Exactly solvable pieces for the mixed-spin (2, 5/2) Heisenberg model on the stacked dice lattice, J = (1, 2/3, 2/3)

Spins 2 (A sites) and 5/2 (B sites) sit on the infinite stacked dice lattice (identical layers directly above each other). Its 3D cell has three sites (A, B1, B2), and B1(1,0,0) is B1 shifted by (1,0,0) cells. Each cell's nine bonds form three symmetry classes:
class 1, J₁ = 1: A–B1, A–B1(1,0,0), A–B1(0,1,0), A–B2, A–B2(−1,0,0), A–B2(0,−1,0) (in a layer, making sheets)
class 2, J₂ = 2/3: B1–B1(0,0,1), B2–B2(0,0,1) (between layers, making chains)
class 3, J₃ = 2/3: A–A(0,0,1) (between layers, making chains)
H = Σ J Sᵢ·Sⱼ counts each bond once, with ħ = 1. Bound the ground-state energy per site, e.

Decimal bounds are rounded outwards (lower ones down, upper ones up). Gaps and percentages come from the printed numbers.

Let cₖ be the mean of ⟨S·S⟩ over class k. The classes have 2, 2/3 and 1/3 bonds per site, so e = 2c₁ + (4/9)c₂ + (2/9)c₃. An operator inequality on a small piece, averaged over its symmetry copies, constrains c₁, c₂ and c₃ in any state. Minimizing e under such constraints gives a lower bound. A piece's sites are numbered as listed, and a sum of spins shares its letter with its quantum number.

Single bonds allow −7 ≤ c₁ ≤ 5 for spins 2 and 5/2, −35/4 ≤ c₂ ≤ 25/4 for spins 5/2 and 5/2 and −6 ≤ c₃ ≤ 4 for spins 2 and 2, so e ≥ −173/9, with the optimum c = (−7, −35/4, −6).

Stars.
(a) On the five-arm star {B1, A, A(−1,0,0), A(0,−1,0), B1(0,0,1), B1(0,0,−1)}, K = S₂+…+S₆ and T = S₁+K give S₁·K = (1/2)T(T+1) − (1/2)K(K+1) − 35/8, with minimum −30 at (K, T) = (11, 17/2) (next −55/2 at (10, 15/2), then −25 at (9, 13/2)). Its bonds 1–2, 1–3, 1–4 (class 1) and 1–5, 1–6 (class 2) give 3c₁ + 2c₂ ≥ −30, which the last optimum's −77/2 violates.
(b) On the six-arm star {A, B1, B2, B1(1,0,0), B1(0,1,0), B2(−1,0,0), B2(0,−1,0)}, K = S₂+…+S₇ and T = S₁+K give S₁·K = (1/2)T(T+1) − (1/2)K(K+1) − 3, with minimum −32 at (K, T) = (15, 13) (next −30 at (14, 12), then −28 at (13, 11)). Its six bonds of class 1 give 6c₁ ≥ −32, which the last optimum's −42 violates.
(c) On the eight-arm star {A, A(0,0,1), A(0,0,−1), B1, B2, B1(1,0,0), B1(0,1,0), B2(−1,0,0), B2(0,−1,0)}, K = S₂+…+S₉ and T = S₁+K give S₁·K = (1/2)T(T+1) − (1/2)K(K+1) − 3, with minimum −40 at (K, T) = (19, 17) (next −38 at (18, 16), then −36 at (17, 15)). Its bonds 1–4, 1–5, 1–6, 1–7, 1–8, 1–9 (class 1) and 1–2, 1–3 (class 3) give 6c₁ + 2c₃ ≥ −40, which the last optimum's −54 violates.
By (a), (b) and (c), e = (2/9)(3c₁ + 2c₂) + (1/9)(6c₁) + (1/9)(6c₁ + 2c₃) ≥ −20/3 − 32/9 − 40/9 = −44/3, now at c = (−16/3, −7, −4).

Complete multipartite pieces.
(d) On the square {A, A(1,0,0), B2, B1(1,0,0)} (opposite corners first), K = S₁+S₂, L = S₃+S₄ and T = K+L give K·L = (1/2)T(T+1) − (1/2)L(L+1) − (1/2)K(K+1), with minimum −24 at (K, L, T) = (4, 5, 1) (next −22 at (4, 5, 2)). Its four bonds of class 1 give 4c₁ ≥ −24, which the last optimum's −64/3 satisfies.
They gain nothing, as c = (−16/3, −7, −4) still satisfies both inequalities kept for these pieces. The other is 2c₁ + c₂ + c₃ ≥ −99/4, from equal weights on the square {A, B1(0,0,1), A(0,0,1), B1} (opposite corners first).

Trial states give upper bounds.
Put B1 and B2 down and A up, reversing with each step along the third axis. Then 6 of 6, 2 of 2 and 1 of 1 bonds are antiparallel, so c = (−5, −25/4, −4) and e ≤ −41/3 < −13.6666.
On each antiparallel bond of class 1 or 2, with i up and j down, now apply exp(−2iθ SˣᵢSʸⱼ), and write s = sin θ, u = cos θ. These gates commute, and a partner of spin S shortens a site's mean spin by u^(2S). Summing 2S over a site's partners gives m = 30 (A) and 22 (B1, B2). With g = uᵐ⁻¹, a gated bond's ⟨S·S⟩ is multiplied by gᵢgⱼ + s(gᵢ + gⱼ), and any other's by u^(2S) for each partner that its ends don't share:
  c₁ = −5u⁵⁰ − 5su²¹ − 5su²⁹
  c₂ = −(25/4)u⁴² − (25/2)su²¹
  c₃ = −4u⁶⁰
At s = 0.04, c ≈ (−5.19587, −6.53499, −3.81239) and e ≤ −14.1433.

Each row keeps the pieces above it, except in the last column. Gaps run from the exact fractions above to the −14.1433 of the gated state, relative to its magnitude.
pieces added | inequalities kept for these pieces (the strongest for each left side) | e ≥ | gap | e ≥ from these and single bonds
single bonds | 6 | −19.2223 | 36% | −19.2223
stars | 12 | −14.6667 | 3.7% | −14.6667
complete multipartite pieces | 2 | −14.6667 | 3.7% | −16.7778
The last column also rests on:
  for complete multipartite pieces, e = (2/9)c₂ + (7/18)(4c₁) + (2/9)(2c₁ + c₂ + c₃) ≥ −35/18 − 28/3 − 11/2 = −151/9
Of the inequalities kept in all rows together, nine aren't printed above, as no bound in the table needs them.

So −14.6667 ≤ e ≤ −14.1433. The gated state leaves slack 1.3424 in (a), 0.8248 in (b) and 1.2000 in (c). Multiplied by 2/9, 1/9 and 1/9, that is 57%, 18% and 25% of the gap of 0.5234. With e ≤ −14.1433, single bonds and the lettered inequalities force −5.334 ≤ c₁ ≤ −4.607; −8.089 ≤ c₂ ≤ −5.822; c₃ ≤ −1.644.

Varying J₃ alone also uses:
  2c₁ + 2c₃ ≥ −20, from equal weights on the four-arm star {A, A(0,0,1), A(0,0,−1), B1, B2}
The bound is then a broken line:
J₃ | optimal c | e ≥
0 to 4/3 | (−16/3, −7, −4) | −124/9 − (4/3)J₃
4/3 to 2 | (−5, −15/2, −5) | −40/3 − (5/3)J₃